Heat-bath dynamics of the Blume–Emery–Griffiths chain

Each site of an infinite chain has a spin +, 0 or −. A configuration's weight has a factor 1/4 for each bond +− or −+ and 2 for each spin 0. At rate 1 each site is redrawn given all the others. Bound the generator's gap Δ in equilibrium.

All bounds are rounded outwards (lower ones down, upper ones up). The percentage width comes from the printed bounds, as does the percentage after “at least”, which is rounded down.

Minus the generator is H = Σhᵢ, with projectors hᵢ = 1 − (conditional average over site i). In each context, with a dot for that site, the odds of +:0:− are
16:32:1 in +·+
4:8:1 in +·0 0·+
1:8:1 in +·− −·+
1:2:1 in 0·0
1:8:4 in 0·− −·0
1:32:16 in −·−

Path coupling gives Δ ≥ κ if a one-site difference between two copies always heals faster, by κ, than it spreads. The difference heals at rate 1, and spreads at the total variation by which it shifts a neighbour's law. When the site beyond is +, 0, −, that is:
difference | either side | worst total
+/0 | 36/637, 9/52, 27/130 | 27/65
+/− | 111/490, 3/13, 111/490 | 6/13
0/− | 27/130, 9/52, 36/637 | 27/65
So κ = 1 − 6/13 = 7/13.

On 2 free sites (in parentheses) between fixed ones, the nonzero blocks of H are
+(++,+0,+−,0+,00,0−,−+,−0,−−)+ (and 1 more with this spectrum): characteristic polynomial x(x − 2)⁴(6370x² − 12473x + 6031)(6370x² − 13007x + 6565), eigenvalues 0, 0.871, 0.913, 1.09, 1.13, …
+(++,+0,+−,0+,00,0−,−+,−0,−−)0 (and 3 more with this spectrum): eigenvalues 0, 0.798, 0.914, 1.09, 1.20, …
+(++,+0,+−,0+,00,0−,−+,−0,−−)− (and 1 more with this spectrum): characteristic polynomial x(x − 2)⁴(6370x² − 11057x + 4759)(6370x² − 14423x + 8125), eigenvalues 0, 0.789, 0.946, 1.05, 1.21, …
0(++,+0,+−,0+,00,0−,−+,−0,−−)0: [[72,−32,−4,−32,0,0,−4,0,0], [−16,59,−4,0,−26,0,0,−13,0], [−16,−32,96,0,0,−32,0,0,−16], [−16,0,0,59,−26,−13,−4,0,0], [0,−13,0,−13,52,−13,0,−13,0], [0,0,−4,−13,−26,59,0,0,−16], [−16,0,0,−32,0,0,96,−32,−16], [0,−13,0,0,−26,0,−4,59,−16], [0,0,−4,0,0,−32,−4,−32,72]]/52, eigenvalues 0, 10/13, 23/26, 29/26, 16/13, …

A short certificate, checked exactly, is M = {h₁,h₂} + ΣᵢΣ_P aᵢ(P) Pᵢ ≥ 0, where h = ΣP, with one projector P for each context:
context | a₁, a₂ | 1 − Σa
+·+, 0·− | 0.25, 0.21 | 0.54
+·0, +·−, 0·+, 0·0, −·+, −·0, −·− | 0.2, 0.26 | 0.54
The anticommutators have total weight 1 at distance 1, as in H², and farther terms commute and have products ≥ 0. So the translates of M add up to at most H² − 0.54H, and Δ ≥ 0.54.

The transfer matrix on +, 0, − is [[4,8,1], [4,8,4], [1,8,4]]/4. From (4x − 3)(4x² − 13x − 6) = 0 its top eigenvalue is (13 + √265)/8, with left vector (1, 2.410, 1) and right (1, 1.205, 1). Unrounded, these give P(++) = 0.056, P(+0) = 0.134, P(+−) = 0.014, P(0+) = 0.134, P(00) = 0.324, P(0−) = 0.134, P(−+) = 0.014, P(−0) = 0.134, P(−−) = 0.056.

Upper bounds. A test function Σₓe^(ikx)uₓ gives Δ ≤ f/S, its Dirichlet form over its variance, per site. Below, [w] is 1 where the string w occurs and 0 elsewhere. For u = spin at k = 0, f sums probability × rate × |change|² over one direction of each move that contributes: +(0→+)+ 0.0304 × 16/49 × 1; +(0→+)0 0.0734 × 4/13 × 1; +(0→+)− 0.0304 × 1/10 × 1; +(−→+)+ 0.000952 × 16/49 × 4; +(−→+)0 0.00917 × 4/13 × 4; +(−→+)− 0.00381 × 1/10 × 4; +(−→0)+ 0.000952 × 32/49 × 1; +(−→0)0 0.00917 × 8/13 × 1; +(−→0)− 0.00381 × 4/5 × 1; 0(0→+)+ 0.0734 × 4/13 × 1; 0(0→+)0 0.177 × 1/4 × 1; 0(0→+)− 0.0734 × 1/13 × 1; 0(−→+)+ 0.00917 × 4/13 × 4; 0(−→+)0 0.0884 × 1/4 × 4; 0(−→+)− 0.0367 × 1/13 × 4; 0(−→0)+ 0.00917 × 8/13 × 1; 0(−→0)0 0.0884 × 1/2 × 1; 0(−→0)− 0.0367 × 8/13 × 1; −(0→+)+ 0.0304 × 1/10 × 1; −(0→+)0 0.0734 × 1/13 × 1; −(0→+)− 0.0304 × 1/49 × 1; −(−→+)+ 0.00381 × 1/10 × 4; −(−→+)0 0.0367 × 1/13 × 4; −(−→+)− 0.0152 × 1/49 × 4; −(−→0)+ 0.00381 × 4/5 × 1; −(−→0)0 0.0367 × 8/13 × 1; −(−→0)− 0.0152 × 32/49 × 1. S is the Fourier sum of the covariances at all distances, and both come from unrounded values. The best few distinct bounds from each length of string, with k the best multiple of π/2 or π/3 for each u:
u | mean | covariance at distance 0, 1, … | k | S | f | Δ ≤
spin | 0 | 0.408, 0.0836, 0.0171 | 0 | 0.6181 | 0.3737 | 0.605
[+] | 0.204 | 0.162, 0.0141, 0.00504 | 0 | 0.2027 | 0.1521 | 0.751
[0] | 0.592 | 0.242, −0.0270, 0.00303 | π | 0.3024 | 0.2346 | 0.776
[+] − [0] | −0.388 | 0.645, −0.0400, 0.0111 | π | 0.748 | 0.621 | 0.831
[+0] | 0.134 | 0.116, −0.0180, 0.00202 | 0 | 0.0838 | 0.0999 | 1.20
[00] | 0.324 | 0.219, 0.0721, −0.00808 | π/2 | 0.235 | 0.290 | 1.24
[0+0] | 0.0884 | 0.0806, −0.00782, 0.00538 | π | 0.108 | 0.135 | 1.25
[000] | 0.177 | 0.146, 0.0654, 0.0215 | 0 | 0.315 | 0.493 | 1.57
Optimizing u on 2, 3, 4, 5 sites (6, 18, 54, 162 parameters, 0.1 s) gives Δ ≤ 0.6047, 0.603126, 0.603118, 0.603118 at k = 0.

Lower bounds. Let εₘ be the least nonzero level of m consecutive terms with the worst fixed boundary. Terms more than 1 apart commute, so their products are ≥ 0, and ‖h‖ ≤ 1. Squaring the block and adding its translates, as Knabe did, then gives Δ ≥ (mεₘ − 1)/(m − 1). Gosset and Mozgunov's weights j(m + 1 − j) on the terms give (25/21)(ε₄ − 1/5) at m = 4. More flexibly, a semidefinite program makes Σᵢⱼhᵢhⱼ/(m − |i − j|) − γΣhᵢ/m + Y⊗1 − 1⊗Y ≥ 0 on the block, where Y acts on the excited states of m − 1 terms, within each class of strings that they connect. Over all translates Y cancels and only distant products are missing, so H² ≥ γH and Δ ≥ γ.
m | largest matrix | εₘ ≥ | that boundary | Knabe | Gosset–Mozgunov | unknowns in Y | γ | seconds
2 | 9 | 10/13 | 0…0 | 7/13 | 7/13 | 27 | 0.569 | 0.04
3 | 27 | 0.6989 | 0…0 | 0.548 | 0.554 | 324 | 0.6015 | 0.1
4 | 81 | 0.6663 | 0…0 | 0.555 | 0.555 | 3159 | 0.603037 | 7
5 | 243 | 0.6482 | 0…0 | 0.560 | 0.552 | – | not run | 0.2

What mattered at m = 3. Each version of that inequality is limited by a worst block state (uncertified), whose products at distance 0, 1, … add up to about the best γ, in units of its energy. With Y = 0 it has 25, 50, 25% of its energy on successive terms, whereas Y forces equal shares.
version | % of its energy in the leading contexts | products by distance | γ
Y = 0 | 0·0: 55.8, +·0: 9.4, 0·+: 9.4, 0·−: 9.4, the rest: 16.0 | 1.000, −0.452, 0.002 | 0.550
no products beyond distance 1 | 0·0: 48, +·0: 10, 0·+: 10, 0·−: 10, the rest: 21 (100% in all before rounding) | 1.000, −0.421 | 0.579
full | 0·0: 47.4, +·0: 10.6, 0·+: 10.6, 0·−: 10.6, the rest: 20.8 | 1.000, −0.401, 0.003 | 0.6015

So 0.603037 ≤ Δ ≤ 0.603118, a width of 0.013% of the upper bound. The level ε₅ exceeds Δ by at least 7.4%.